An electron in a layer with a Coulomb-like wall potential, an electric field, a magnetic field and a Neumann wall: Temple and Lehmann bounds

In effective atomic units, H = −½ d²/dz² + 1/z + ½z + 0.125z² acts in the 1D continuum region 0 < z < 4, with ψ = 0 at z = 0 and ∂ψ/∂z = 0 at z = 4. The electric force is 0.5, towards the left wall. A magnetic field B = 0.5 lies in the plane of the walls, and the momentum along them centres its parabola at z = 0. Enclose E, the lowest level.

Bounds, including intermediate ones, are rounded outwards (lower ones down, upper ones up). Gaps and percentages come from the printed numbers.

If E < ρ ≤ E₂, the second level, then (H − E)(H − ρ) ≥ 0. That gives Temple's E ≥ ⟨H⟩ − variance/(ρ − ⟨H⟩) whenever ⟨H⟩ < ρ. Since 1/z + ½z + 0.125z² ≥ 1.6, and the second level without it is at least 0.6939, E₂ ≥ 2.293. For a higher floor, a polynomial with one node whose local energy Hψ/ψ is proved to exceed 3.46 shows that E₂ does too. Rounding down, take ρ = 3.4.

Put z = 4x and write ψ = f(x). On 0 < x < 1,
  Hf = [−x f″ + (8 + 64x² + 64x³)f]/(32x).
The measure is dx, and f needs f(0) = 0 and f′(1) = 0. The first four basis functions are
  f₁ = 2x − x²,  Hf₁ = 9/16 − (1/4)x + 4x² + 2x³ − 2x⁴
  f₂ = 3x² − 2x³,  Hf₂ = −3/16 + (9/8)x − ½x² + 6x³ + 2x⁴ − 4x⁵
  f₃ = 4x³ − 3x⁴,  Hf₃ = −(3/4)x + (17/8)x² − (3/4)x³ + 8x⁴ + 2x⁵ − 6x⁶
  f₄ = 5x⁴ − 4x⁵,  Hf₄ = −(15/8)x² + (15/4)x³ − x⁴ + 10x⁵ + 2x⁶ − 8x⁷
i, j | ⟨fᵢ, fⱼ⟩ | ⟨fᵢ, Hfⱼ⟩ | ⟨Hfᵢ, Hfⱼ⟩
1, 1 | 8/15 | 523/336 | 392927/80640
1, 2 | 13/30 | 895/672 | 29317/6720
2, 2 | 13/35 | 151/126 | 727715/177408
1, 3 | 38/105 | 122/105 | 391683/98560
2, 3 | 9/28 | 5431/5040 | 1694681/443520
3, 3 | 2/7 | 110017/110880 | 2619073/720720
1, 4 | 13/42 | 247/240 | 3232931/887040
2, 4 | 71/252 | 3857/3960 | 6841027/1921920
3, 4 | 23/90 | 101279/110880 | 2205183/640640
4, 4 | 23/99 | 1231001/1441440 | 734131/221760

Alone, f₁ has ⟨H⟩ = 2615/896 ≈ 2.919 and variance 0.6183. Subtracting 0.6183/0.481 ≈ 1.285 gives E ≥ 1.63.
The 2×2 secular equation 69888ε² − 426976ε + 620305 = 0 has roots 2.3798 and 3.7297 (rounded up), so E ≤ 2.3798. Lehmann's vector, which maximizes the Temple bound, is near
  f = 3f₁ − 2f₂ = 6x − 9x² + 4x³,
  Hf = 33/16 − 3x + 13x² − 6x³ − 10x⁴ + 8x⁵,
with ⟨H⟩ = 14215/5472 ≈ 2.5978 and variance 0.5366. Subtracting 0.5366/0.8022 ≈ 0.6689 gives E ≥ 1.928.
The 3×3 secular equation ε³ − 10.97738ε² + 38.44940ε − 42.73778 ≈ 0 has roots 2.3578, 3.6404 and 4.9793 (rounded up), so E ≤ 2.3578. Lehmann's vector is near
  f = 2f₁ + 5f₂ − 6f₃ = 4x + 13x² − 34x³ + 18x⁴,
  Hf = 3/16 + (77/8)x − (29/4)x² + (77/2)x³ − 42x⁴ − 32x⁵ + 36x⁶,
with ⟨H⟩ = 41599/16632 ≈ 2.5011 and variance 0.1936. Subtracting 0.1936/0.8989 ≈ 0.2154 gives E ≥ 2.285.
The 4×4 secular equation ε⁴ − 18.434856ε³ + 119.42904ε² − 322.96837ε + 307.69864 ≈ 0 has roots 2.3199, 3.5024, 4.9282 and 7.6845 (rounded up), so E ≤ 2.3199. Lehmann's vector is near
  f = 5f₁ + 18f₂ − 36f₃ + 14f₄ = 10x + 49x² − 180x³ + 178x⁴ − 56x⁵,
  Hf = −9/16 + 46x − (367/4)x² + (395/2)x³ − 276x⁴ − 4x⁵ + 244x⁶ − 112x⁷,
with ⟨H⟩ ≈ 2.347605 and variance 0.038629. Subtracting 0.038629/1.0524 ≈ 0.036706 gives E ≥ 2.3108.

More polynomials close the gap, which is given relative to Δ = E₂ − E ≈ 1.15:
functions | Ritz upper | Temple with Ritz's vector | Lehmann lower | gap/Δ | seconds
1 | 3.0 | 1.6 | 1.6 | 1.2 | 0.002
2 | 2.38 | 1.72 | 1.93 | 0.39 | 0.003
3 | 2.358 | 2.069 | 2.292 | 0.057 | 0.003
4 | 2.3199 | 2.3034 | 2.3112 | 0.0076 | 0.004
6 | 2.31812 | 2.31563 | 2.31713 | 8.6e-4 | 0.008
8 | 2.318013 | 2.317906 | 2.317971 | 3.7e-5 | 0.01
11 | 2.318010526 | 2.318010477 | 2.318010506 | 1.7e-8 | 0.02

The lower bound that each floor gives, with four functions:
floor | ρ | Lehmann
potential's minimum | 2.293 | no bound
local energy | 3.46 | 2.31329
At ρ = 3.4, raising the lower bound from 2.3112 to 2.318010506 closes 78% of the 4-function gap.

The lowest level of H + gz is concave in g, with slope ⟨z⟩. Local-energy bounds put it above 2.334244 at g = 0.01, above 2.301711 at g = −0.01 and below 2.318011 at g = 0. The two chords give 1.6233 ≤ ⟨z⟩ ≤ 1.6300.